Critical couplings of the tail 1/r³ − 1/r⁶ outside a hard core, from Birman–Schwinger traces

In the continuum in three dimensions, H = −∇² − g v(r) (ħ = 1, mass ½), with v(r) = 1/r³ − 1/r⁶ outside a hard core at r = 1, where the wavefunction vanishes. Bound states with ℓ = 0 appear at couplings g₁ < g₂ < …. Bound the first two from the sums Tₙ = Σⱼ gⱼ⁻ⁿ, then repeat for ℓ = 1 and for ℓ = 2.

Bounds are rounded outwards (lower ones down, upper ones up). Percentages come from the printed numbers.

At zero energy the decaying radial function is f/r, with f″ = −g v f and f(∞) = 1. It fits the core when the Jost function D(g) = f(1) vanishes. In f = Σ(−g)ⁿfₙ, with f₀ = 1, the step from v fₙ to fₙ₊₁ turns r^(−p) into r^(2−p)/((p − 2)(p − 1)). With D = Σ(−g)ⁿdₙ:

v f₀ = 1/r³ − 1/r⁶
f₁ = 1/(2r) − 1/(20r⁴)
d₁ = 1/2 − 1/20 = 9/20 = 0.45
v f₁ = 1/(2r⁴) − 11/(20r⁷) + 1/(20r¹⁰)
f₂ = 1/(12r²) − 11/(600r⁵) + 1/(1440r⁸)
d₂ = 1/12 − 11/600 + 1/1440 = 473/7200 ≈ 0.06569444
v f₂ = 1/(12r⁵) − 61/(600r⁸) + 137/(7200r¹¹) − 1/(1440r¹⁴)
f₃ = 1/(144r³) − 61/(25200r⁶) + 137/(648000r⁹) − 1/(224640r¹²)
d₃ = 1/144 − 61/25200 + 137/648000 − 1/224640 = 557929/117936000 ≈ 0.004730778
d₄ ≈ 0.0002027467, d₅ ≈ 5.761348×10⁻⁶, d₆ ≈ 1.164872×10⁻⁷

Decimals are shown rounded, and later steps use unrounded values. D is the determinant Π(1 − g/gⱼ) of a positive kernel, so T₁ = d₁, T₂ = d₁T₁ − 2d₂, and so on by Newton's identities:

T₂ = 81/400 − 473/3600 = 16/225 ≈ 0.07111111
T₃ = 4/125 − 473/16000 + 557929/39312000 = 81719/4914000 ≈ 0.01662983
T₄ ≈ 0.007483425 − 0.004671605 + 0.002128850 − 0.0008109868 ≈ 0.004129683
T₅ ≈ 0.001039851, T₆ ≈ 0.0002627841

Positivity means Tₙ^(−1/n) < g₁ < Tₙ₋₁/Tₙ. By Bonferroni's inequalities, the first zero of D cut off at order n is a lower bound for odd n and an upper one for even n. A validated node count gives 3.951597 < g₁ < 3.951598, and brackets give each printed bound's relative error, from the middle of that interval.

n | Tₙ^(−1/n) | Tₙ₋₁/Tₙ | zero at order n
1 | 2.22 (44%) | none | 2.22 (44%)
2 | 3.75 (5.1%) | 6.33 (60%) | none
3 | 3.917 (0.88%) | 4.28 (8.3%) | 3.66 (7.4%)
4 | 3.9447 (0.17%) | 4.027 (1.9%) | 4.003 (1.3%)
5 | 3.9500 (0.040%) | 3.972 (0.52%) | 3.9477 (0.099%)
6 | 3.95124 (0.0090%) | 3.9571 (0.14%) | 3.95183 (0.0059%)

Four traces also define a 2×2 Ritz problem, (T₁ − gT₂)(T₃ − gT₄) = (T₂ − gT₃)², or g² − 39.48531g + 141.7840 = 0. Its roots G₁ ≈ 3.99501 and G₂ ≈ 35.490 give g₁ ≤ 3.996, 1.7 times closer than T₃/T₄, and g₂ ≤ 35.5. Taking G₂⁻⁴ ≈ 6.30×10⁻⁷ out of T₄ raises that trace's bound from 3.94476 to g₁ ≥ 3.94491, which removes 2.2% of its error. Taking G₁⁻² ≈ 0.062656 out of T₂ gives g₂ ≥ 10.8, which is 22% below the node count's g₂ ≈ 13.867.

For ℓ = 1, the divisor is (p − 2)(p + 1):
v f₀ = 1/r³ − 1/r⁶
f₁ = 1/(4r) − 1/(28r⁴)
d₁ = 1/4 − 1/28 = 3/14 ≈ 0.2142857
v f₁ = 1/(4r⁴) − 2/(7r⁷) + 1/(28r¹⁰)
f₂ = 1/(40r²) − 1/(140r⁵) + 1/(2464r⁸)
d₂ = 1/40 − 1/140 + 1/2464 = 45/2464 ≈ 0.01826299
v f₂ = 1/(40r⁵) − 9/(280r⁸) + 93/(12320r¹¹) − 1/(2464r¹⁴)
f₃ = 1/(720r³) − 1/(1680r⁶) + 31/(443520r⁹) − 1/(443520r¹²)
d₃ = 1/720 − 1/1680 + 31/443520 − 1/443520 = 191/221760 ≈ 0.0008612915
d₄ = 106481/4089845760
T₂ = 9/196 − 45/1232 = 81/8624 ≈ 0.009392393
T₃ = 243/120736 − 135/34496 + 191/73920 = 1237/1811040 ≈ 0.0006830330
T₄ = 1237/8451520 − 3645/21249536 + 191/1034880 − 106481/1022461440 ≈ 0.00005525168
Then g² − 103.4950g + 1109.434 = 0, so 11.59 ≤ g₁ ≤ 12.15 and, from T₃, 20.0 ≤ g₂ ≤ 91.4.

For ℓ = 2, the divisor is (p − 2)(p + 3):
v f₀ = 1/r³ − 1/r⁶
f₁ = 1/(6r) − 1/(36r⁴)
d₁ = 1/6 − 1/36 = 5/36 ≈ 0.1388889
v f₁ = 1/(6r⁴) − 7/(36r⁷) + 1/(36r¹⁰)
f₂ = 1/(84r²) − 7/(1800r⁵) + 1/(3744r⁸)
d₂ = 1/84 − 7/1800 + 1/3744 = 603/72800 ≈ 0.008282967
v f₂ = 1/(84r⁵) − 199/(12600r⁸) + 389/(93600r¹¹) − 1/(3744r¹⁴)
f₃ = 1/(2016r³) − 199/(831600r⁶) + 389/(11793600r⁹) − 1/(763776r¹²)
d₃ = 1/2016 − 199/831600 + 389/11793600 − 1/763776 = 19571/67858560 ≈ 0.0002884087
d₄ ≈ 6.697293×10⁻⁶
T₂ = 25/1296 − 603/36400 = 502/184275 ≈ 0.002724189
T₃ = 251/663390 − 67/58240 + 19571/22619520 = 184937/1984862880 ≈ 0.00009317369
T₄ ≈ 0.0000129407904 − 0.0000225643709 + 0.0000400567658 − 0.0000267891717 ≈ 3.644014×10⁻⁶
Then g² − 202.5376g + 4431.099 = 0, so 22.88 ≤ g₁ ≤ 25.0 and, from T₃, 32.6 ≤ g₂ ≤ 178.

In these two cases node counts give g₁ ≈ 11.701 and 23.350, and g₂ ≈ 27.681 and 45.433, so g₂/g₁ goes from 3.51 to 2.37 and 1.95. Bargmann's 1/T₁ now falls short of g₁ by 60% and 69%, and T₂^(−1/2) by 12% and 18%. These intervals don't order the second ℓ = 0 level and the first ℓ = 2 level, which the node count puts at g ≈ 13.867 and 23.350.